The vorticity at which a superconducting ring nucleates in a non-uniform field

The linearized Ginzburg–Landau operator H = (−i∇ − A)² acts on the continuum ring 1/2 < r < 1, with ∂ψ/∂r = 0 at r = 1/2 and ∂ψ/∂r = −½ψ at r = 1. The field is B = 2 − 4r², in the hole too, plus a line of 2/3 flux quanta at the centre, so A_φ = (2/3)/r + r − r³. Which angular factor e^(imφ) has the lowest level E, and what is E?

Bounds are rounded outwards (lower ones down, upper ones up). Gaps come from the printed numbers.

The enclosed flux is Φ = 2/3 + r² − r⁴ quanta, and sector m has the potential (m − Φ)²/r². Since 2/3 ≤ Φ ≤ 11/12, any m < 0 or m > 1 has a higher potential everywhere than the nearer of those two, and can't be lowest. Put r = 1/2 + ½x and call the radial function f(x). For f > 0 obeying the boundary conditions, a sector's lowest level lies within the range of Hf/f (Barta). When its numerator and denominator are expanded in x^j(1 − x)^(n − j), with n the larger degree, Hf/f is a weighted mean of the ratios of their coefficients. Numerical solutions suggest separating the sectors at 2.1.

m = 1: Hf = [−(2304 + 4608x + 2304x²)f″ − (2304 + 2304x)f′ + (49 − 168x + 228x² + 24x³ − 210x⁴ + 72x⁵ + 180x⁶ + 72x⁷ + 9x⁸)f]/(576 + 1152x + 576x²), with f′(1) = −(1/4)f(1) and f′(0) = 0.
  f = 9 − x², f′ = −2x,
  Hf/f = (5049 + 12312x + 11219x² + 384x³ − 2118x⁴ + 624x⁵ + 1830x⁶ + 576x⁷ − 99x⁸ − 72x⁹ − 9x¹⁰)/(5184 + 10368x + 4608x² − 1152x³ − 576x⁴).
The ratios are 5049/5184 ≈ 0.97, 62802/62208 ≈ 1.01, 349232/331200 ≈ 1.05, 1139248/1031040 ≈ 1.10, 2409200/2079936 ≈ 1.16, 3447904/2843136 ≈ 1.21, 3383552/2668608 ≈ 1.27, 2253568/1699200 ≈ 1.33, 979712/702720 ≈ 1.39, 252928/170496 ≈ 1.48, 29696/18432 ≈ 1.61, all below 2.1.

m = 0: Hf = [−(2304 + 4608x + 2304x²)f″ − (2304 + 2304x)f′ + (1681 + 984x − 348x² − 1128x³ − 498x⁴ + 72x⁵ + 180x⁶ + 72x⁷ + 9x⁸)f]/(576 + 1152x + 576x²).
  f = 17 + x² − 2x³, f′ = 2x − 6x²,
  Hf/f = (23969 + 30552x + 55669x² + 19918x³ − 10782x⁴ + 792x⁵ + 4818x⁶ + 2292x⁷ + 189x⁸ − 288x⁹ − 135x¹⁰ − 18x¹¹)/(9792 + 19584x + 10368x² − 1728x⁴ − 1152x⁵).
The ratios are 23969/9792 ≈ 2.45, 294211/127296 ≈ 2.31, 1679484/744768 ≈ 2.26, 5850664/2590272 ≈ 2.26, 13728656/5952960 ≈ 2.31, 22648816/9494208 ≈ 2.39, 26685632/10722240 ≈ 2.49, 22395136/8572608 ≈ 2.61, 13108736/4753152 ≈ 2.76, 5102592/1739520 ≈ 2.93, 1191936/377856 ≈ 3.15, 126976/36864 ≈ 3.44, all above 2.1.

So the ground state has m = 1. Polynomials fitted to flatten Hf/f about the numerical energies, checked exactly, for it and for m = 0, which lies about 1.41 higher:
degree | E ≥ | E ≤ | m = 0 level ≥ | ≤ | E's gap/splitting | seconds
3 | 1.256 | 1.281 | 2.57 | 2.96 | 0.018 | 0.02
4 | 1.256 | 1.282 | 2.633 | 2.727 | 0.018 | 0.01
6 | 1.268791 | 1.268845 | 2.6721 | 2.6791 | 3.8e-5 | 0.02
8 | 1.268811 | 1.268827 | 2.67533 | 2.67569 | 1.1e-5 | 0.02
11 | 1.26881895 | 1.26881912 | 2.6755086 | 2.6755116 | 1.2e-7 | 0.03

The candidate sectors' lowest levels are about 2.676 (m = 0) and 1.269 (m = 1).

The lowest sector as B is scaled, with the flux line fixed:
factor | m | lower | upper
0.3 | 1 | 1.3731 | 1.3732
0.55 | 1 | 1.3262 | 1.3263
0.85 | 1 | 1.2840 | 1.2841
1 | 1 | 1.2688 | 1.2689
1.1 | 1 | 1.2607 | 1.2608
So E is lower at factor 0.55 than at 0.3, although the field is stronger.